An electron in a disc with a magnetic field and a Robin wall: Temple and Lehmann bounds

In effective atomic units, H = ½(−i∇ + A)² acts in the 2D continuum region r < 5, with ∂ψ/∂r = −½ψ at r = 5. The vector potential A_φ = 0.125r describes a uniform field B = 0.25. States go as e^(imφ). Enclose E, the lowest level with m = −3. Levels are counted within that sector.

Bounds, including intermediate ones, are rounded outwards (lower ones down, upper ones up). Gaps and percentages come from the printed numbers.

If E < ρ ≤ E₂, the second level, then (H − E)(H − ρ) ≥ 0. That gives Temple's E ≥ ⟨H⟩ − variance/(ρ − ⟨H⟩) whenever ⟨H⟩ < ρ. Here ½(m/r + A_φ)² = 4.5/r² − 0.375 + 0.0078125r². Since −0.375 + 0.0078125r² ≥ −0.375, and the second level without it is at least 1.396, E₂ ≥ 1.021. Rounding down, take ρ = 1.02.

Put r = 5x and write the radial function as r³ f(x). On 0 < x < 1,
  Hf = [−64x f″ − 448f′ − (1200x − 625x³)f]/(3200x).
The measure is x⁷ dx, and f needs f′(1) = −(11/2)f(1). The first three basis functions are
  f₁ = 15 − 11x²,  Hf₁ = −421/200 + (903/128)x² − (275/128)x⁴
  f₂ = 19x² − 15x⁴,  Hf₂ = −152/25 + (39/8)x² + (1195/128)x⁴ − (375/128)x⁶
  f₃ = 23x⁴ − 19x⁶,  Hf₃ = −(92/5)x² + (3747/200)x⁴ + (1487/128)x⁶ − (475/128)x⁸
i, j | ⟨fᵢ, fⱼ⟩ | ⟨fᵢ, Hfⱼ⟩ | ⟨Hfᵢ, Hfⱼ⟩
1, 1 | 125/24 | 332947/224000 | ≈0.608247133
1, 2 | 173/42 | 2403971/1792000 | 65727351/81920000
2, 2 | 1153/336 | 1275633/896000 | ≈1.31162459
1, 3 | 379/112 | 1957973/1612800 | ≈0.939578215
2, 3 | 491/168 | 4591591/3225600 | ≈1.71026661
3, 3 | 1841/720 | 1350373/887040 | ≈2.40510226

Alone, f₁ has ⟨H⟩ ≈ 0.28538 and variance 0.03534. Subtracting 0.03534/0.7346 ≈ 0.04811 gives E ≥ 0.2372.
The 2×2 secular equation ε² − 1.61598ε + 0.349320 ≈ 0 has roots 0.25706 and 1.3590 (rounded up), so E ≤ 0.25706. Lehmann's vector, which maximizes the Temple bound, is near
  f = 5f₁ − 2f₂ = 75 − 93x² + 30x⁴,
  Hf = 327/200 + (3267/128)x² − (3765/128)x⁴ + (375/64)x⁶,
with ⟨H⟩ ≈ 0.260326 and variance 0.003809. Subtracting 0.003809/0.7597 ≈ 0.005014 gives E ≥ 0.25531.
The 3×3 secular equation ε³ − 4.781253ε² + 4.990062ε − 0.9809155 ≈ 0 has roots 0.25601, 1.1278 and 3.3975 (rounded up), so E ≤ 0.25601. Lehmann's vector is near
  f = 11f₁ − 8f₂ + 2f₃ = 165 − 273x² + 166x⁴ − 38x⁶,
  Hf = 5097/200 + (1153/640)x² − (194721/3200)x⁴ + (2987/64)x⁶ − (475/64)x⁸,
with ⟨H⟩ ≈ 0.256300 and variance 2.732e-4. Subtracting 2.732e-4/0.7637 ≈ 0.000358 gives E ≥ 0.255942.

More polynomials close the gap, which is given relative to Δ = E₂ − E ≈ 0.853:
functions | Ritz upper | Temple with Ritz's vector | Lehmann lower | gap/Δ | seconds
1 | 0.286 | 0.237 | 0.237 | 0.057 | 0.001
2 | 0.2571 | 0.2526 | 0.2554 | 0.0020 | 0.004
3 | 0.256010 | 0.255844 | 0.255946 | 7.5e-5 | 0.004
4 | 0.2559910 | 0.2559879 | 0.2559893 | 2.0e-6 | 0.006
6 | 0.255990726329 | 0.255990726128 | 0.255990726230 | 1.2e-10 | 0.008

The lower bound that each floor gives, with three functions (the last is min Hψ/ψ for a polynomial with one node):
floor | ρ | Lehmann
potential's minimum | 1.021 | 0.2559471
local energy | 1.108 | 0.2559888
At ρ = 1.02, raising the lower bound from 0.255946 to 0.255990726230 closes 70% of the 3-function gap.

Local-energy bounds on the same level with ∂ψ/∂r = −σψ at r = 5:
σ | lower | upper
0 | 0.11568 | 0.11569
0.2 | 0.18254 | 0.18255
2 | 0.40762 | 0.40763
∞ (ψ = 0) | 0.52881 | 0.52882